Necessary and sufficient conditions for the finite-range well r(1 − r²) to bind

In the continuum in three dimensions, H = −∇² − g v(r) (ħ = 1, mass ½), with v(r) = r(1 − r²) for r < 1 and v = 0 beyond. For angular momenta ℓ = 0, 1, 2, 3, 4, 7 and 8, bound the coupling at which the first bound state appears.

Bounds and their coefficients are rounded outwards (lower bounds down, sufficient couplings up). The table of lower bounds and the errors come from the printed numbers.

With t = ln r and λ = ℓ + ½, a sector binds exactly when some w(t), which stands for √r times the radial function, has ∫(w′² + λ²w²) dt < g∫q w² dt, where q = r²v. Hölder's inequality and the sharp Sobolev inequality on the line then require g^p I(p) ≥ C(2λ)^(2p−1), with I(p) = ∫q^p dt and C = p^p Γ(p)²/((p − 1)^(p−1) Γ(2p)) (Glaser–Martin–Grosse–Thirring). p = 1 is Bargmann's condition.

I(1) = ∫₀¹ [r² − r⁴] dr = 1/3 − 1/5 = 2/15 ≈ 0.133333, so g ≥ 15λ
I(5/4) ≈ 0.0767721, so g ≥ 20.100λ^(6/5)
I(3/2) ≈ 0.0454036, so g ≥ 20.065λ^(4/3)
I(2) = ∫₀¹ [r⁵ − 2r⁷ + r⁹] dr = 1/6 − 1/4 + 1/10 = 1/60 ≈ 0.0166667, so g ≥ 17.888λ^(3/2)
I(3) = ∫₀¹ [r⁸ − 3r¹⁰ + 3r¹² − r¹⁴] dr = 1/9 − 3/11 + 3/13 − 1/15 = 16/6435 ≈ 0.00248640, so g ≥ 14.253λ^(5/3)
I(4) = ∫₀¹ [r¹¹ − 4r¹³ + 6r¹⁵ − 4r¹⁷ + r¹⁹] dr = 1/12 − 2/7 + 3/8 − 2/9 + 1/20 = 1/2520 ≈ 0.000396825, so g ≥ 12.157λ^(7/4)
I(6) = ∫₀¹ [r¹⁷ − 6r¹⁹ + 15r²¹ − 20r²³ + 15r²⁵ − 6r²⁷ + r²⁹] dr = 1/18 − 3/10 + 15/22 − 5/6 + 15/26 − 3/14 + 1/30 = 1/90090 ≈ 0.0000111000, so g ≥ 9.9895λ^(11/6)
p → ∞ is Hardy's bound. q peaks at r ≈ 0.775, where dq/dr = 3r² − 5r⁴ vanishes, and q ≤ 0.18591 gives g ≥ 5.3789λ².

The resulting lower bounds on g are:
ℓ | p = 1 | 5/4 | 3/2 | 2 | 3 | 4 | 6 | ∞
0 | 7.50 | 8.74 | 7.96 | 6.32 | 4.48 | 3.61 | 2.80 | 1.34
1 | 22.5 | 32.6 | 34.4 | 32.8 | 28.0 | 24.7 | 21.0 | 12.1
2 | 37.5 | 60.3 | 68.0 | 70.7 | 65.6 | 60.4 | 53.5 | 33.6
3 | 52.5 | 90.3 | 106 | 117.1 | 114.9 | 108 | 99.3 | 65.8
4 | 67.5 | 122 | 149 | 170.7 | 174.8 | 169 | 157 | 108
7 | 112 | 225 | 294 | 367 | 409 | 413.2 | 401 | 302
8 | 127 | 262 | 348 | 443 | 504 | 514.4 | 505 | 388

Martin's s-wave condition is g² ∫v dr ∫r²v dr ≥ 1. Here ∫v dr = 1/2 − 1/4 = 1/4 = 0.25 and ∫r²v dr = 1/4 − 1/6 = 1/12 ≈ 0.0833333, so g ≥ 6.92.

Any trial w gives a sufficient coupling, the left side's integral over the right's. Calogero's has a kink at r = R, and the Sobolev optimizers are smooth.
ℓ = 0: √min(r/R, R/r) with R = 0.66 gives 1/0.10356, or 9.66. √sech(ln(r/0.61)) gives (3π/8)/0.125571, or 9.39.
ℓ = 1: min(r/R, R/r)^(3/2) with R = 0.69 gives 3/0.071046, or 42.3. √sech(3 ln(r/0.66)) gives (9π/8)/0.0989569, or 35.72.
ℓ = 2: min(r/R, R/r)^(5/2) with R = 0.71 gives 5/0.053648, or 93.3. sech(5 ln(r/0.67)/2) gives (20/3)/0.0907084, or 73.50.
ℓ = 3: min(r/R, R/r)^(7/2) with R = 0.73 gives 7/0.042845, or 164. sech(7 ln(r/0.7)/2) gives (28/3)/0.0763308, or 122.3.
ℓ = 4: min(r/R, R/r)^(9/2) with R = 0.74 gives 9/0.035526, or 254. sech²(9 ln(r/0.69)/4) gives (72/5)/0.0790614, or 182.2.
ℓ = 7: min(r/R, R/r)^(15/2) with R = 0.76 gives 15/0.023208, or 647. sech³(5 ln(r/0.71)/2) gives (192/7)/0.0647572, or 423.6.
ℓ = 8: min(r/R, R/r)^(17/2) with R = 0.76 gives 17/0.020762, or 819. sech³(17 ln(r/0.72)/6) gives (1088/35)/0.0592899, or 524.4.

A validated node count gives the true thresholds, and relative errors are measured from the middle of its interval. The table has them for the better upper bound and for the best finite p above. Its last columns share out the latter's loss, unless that is negligible, between the two inequalities, in the true state (uncertified).
ℓ | between | upper bound's error | p | its error | Hölder's share | Sobolev's
0 | 8.992 and 8.993 | 4.4% | 5/4 | 2.8% | 87% | 13%
1 | 35.511 and 35.512 | 0.59% | 3/2 | 3.1% | 85% | 15%
2 | 72.958 and 72.959 | 0.74% | 2 | 3.1% | 83% | 17%
3 | 121.12 and 121.13 | 0.97% | 2 | 3.3% | 79% | 21%
4 | 179.93 and 179.94 | 1.3% | 3 | 2.9% | 75% | 25%
7 | 420.15 and 420.16 | 0.82% | 4 | 1.7% | 71% | 29%
8 | 521.51 and 521.52 | 0.55% | 4 | 1.4% | 74% | 26%